The first gap of a non-separable three-dimensional optical lattice, without searching the zone

An atom in the infinite continuum has H = −(∂x² + ∂y² + ∂z²) + V, of period 2π in each coordinate, with

V = −0.8 C₁ − C₂ − 0.6 C₃ + 0.1 C₄ + 0.2 C₅ − 0.3 C₆
C₁ = cos x
C₂ = cos y
C₃ = cos z
C₄ = cos 2z
C₅ = cos x cos 2y
C₆ = cos x cos y cos z

All quantities are dimensionless, and Eₙ(k) is the nth Bloch level. Bound Δ = min E₂(k) − max E₁(k).

Bounds are rounded outwards (lower ones down, upper ones up). Percentages and bounds on Δ come from the printed numbers.

First compare with separable potentials. For factors in [−1, 1], a product falls short of 1 by at most the sum of their shortfalls, and is at most the mean of their squares. Both bounds are exact at the origin:

−1 + cos x + cos 2y ≤ C₅ ≤ 1/2 + (1/4) cos 2x + (1/4) cos 4y
−2 + cos x + cos y + cos z ≤ C₆ ≤ 1/2 + (1/6) cos 2x + (1/6) cos 2y + (1/6) cos 2z
V ≥ V₋ = −0.35 − 0.6 cos x − 0.05 cos 2x − cos y + 0.15 cos 2y − 0.6 cos z + 0.05 cos 2z
V ≤ V₊ = 0.7 − 1.1 cos x + 0.05 cos 2x − 1.3 cos y + 0.05 cos 4y − 0.9 cos z + 0.1 cos 2z

Their bands are sums of one-dimensional bands, whose edges are periodic or antiperiodic levels. Leaving out the constants:

axis | V₋: band 1 starts above | V₋: band 2 starts above | V₊: band 1 ends below
x | −0.164 | 0.505 | −0.404
y | −0.355 | 0.553 | −0.553
z | −0.154 | 0.489 | −0.263

So E₁ ≤ 0.7 − 0.404 − 0.553 − 0.263 = −0.52 and, exciting along z, E₂ ≥ −0.35 − 0.164 − 0.355 + 0.489 = −0.38. That proves Δ ≥ 0.14.

Next put walls at x, y, z = ±π. Every Bloch state is allowed by free (Neumann) walls, and every state within hard (Dirichlet) walls obeys any Bloch condition. So at all k, E₂ is at least the second free level N₂, and E₁ at most the first hard level D₁. The box's states separate by parity. Term by term V ≥ −(0.8×1 + 1×1 + 0.6×1 + 0.1×1 + 0.2×1 + 0.3×1) = −3, and subdividing the cell proves V ≥ v = −2.41.

The factor cosⁿ(x/2) vanishes on the walls, and has ⟨−∂x²⟩ = n²/(8n − 4) and ⟨cos hx⟩ = n!²/[(n − h)!(n + h)!]. The product with n = 2, 2 and 2 has kinetic energy 1/3 + 1/3 + 1/3, and ⟨C₁⟩ = 2/3, ⟨C₂⟩ = 2/3, ⟨C₃⟩ = 2/3, ⟨C₄⟩ = 1/6, ⟨C₅⟩ = 1/9 and ⟨C₆⟩ = 8/27. So D₁ ≤ −0.650, which with the bound from V₋ gives Δ ≥ 0.27.

N₂ is the least of the second all-even free level and the other parities' lowest ones.

In large bases of sines and cosines, Ritz's method and a Schur complement, with V ≥ −2.41 on the omitted functions, give:

walls | first function | its energy | lowest level | second level
free | 1 | 0 | [−0.822, −0.821] | [0.551, 0.552]
free | sin(z/2) | 0.55 | [−0.11883, −0.11882] | –
free | sin(y/2) | 0.75 | [0.158, 0.159] | –
free | sin(x/2) | 0.65 | [0.033, 0.034] | –
free | sin(y/2) sin(z/2) | 1.3 | [0.774, 0.775] | –
free | sin(x/2) sin(z/2) | 1.2 | [0.628, 0.629] | –
free | sin(x/2) sin(y/2) | 1.4 | [1.000, 1.001] | –
free | sin(x/2) sin(y/2) sin(z/2) | 1.9875 | [1.643, 1.644] | –
hard | cos(x/2) cos(y/2) cos(z/2) | −0.4875 | [−0.69536, −0.69535] | –

So N₂ ≥ −0.11883, from the sin(z/2) level, D₁ ≤ −0.69535, and Δ ≥ 0.57652. Conversely, E₂ ≤ −0.11882 at k = (0, 0, 1/2) and E₁ ≥ −0.69536 at (1/2, 1/2, 1/2), so Δ ≤ 0.57654. Reflected in the walls, a box's states are Bloch states, and here the walls lose nothing within the precision. Smaller bases, with at least one function for each level, fall short of that upper bound on Δ as follows.

kinetic energy up to | free functions | N₂ ≥ | D₁ ≤ | Δ ≥ | relative shortfall | time
1 | 11 | −1.57 | −0.48 | −1.09 | 289% | 80 ms
2.5 | 35 | −0.25 | −0.48 | 0.23 | 60% | 0.3 s
5 | 78 | −0.1203 | −0.6935 | 0.5732 | 0.58% | 0.1 s
10 | 184 | −0.11886 | −0.69531 | 0.57645 | 0.016% | 91 ms
20 | 471 | −0.11883 | −0.69535 | 0.57652 | 0.0035% | 0.2 s

Moving one pair of walls to 0 and 2π gives N₂ ≥ −0.781 and D₁ ≤ 0.147 for x; N₂ ≥ −0.794 and D₁ ≤ 0.279 for y; N₂ ≥ −0.762 and D₁ ≤ −0.026 for z. Each of these fails to separate the bands.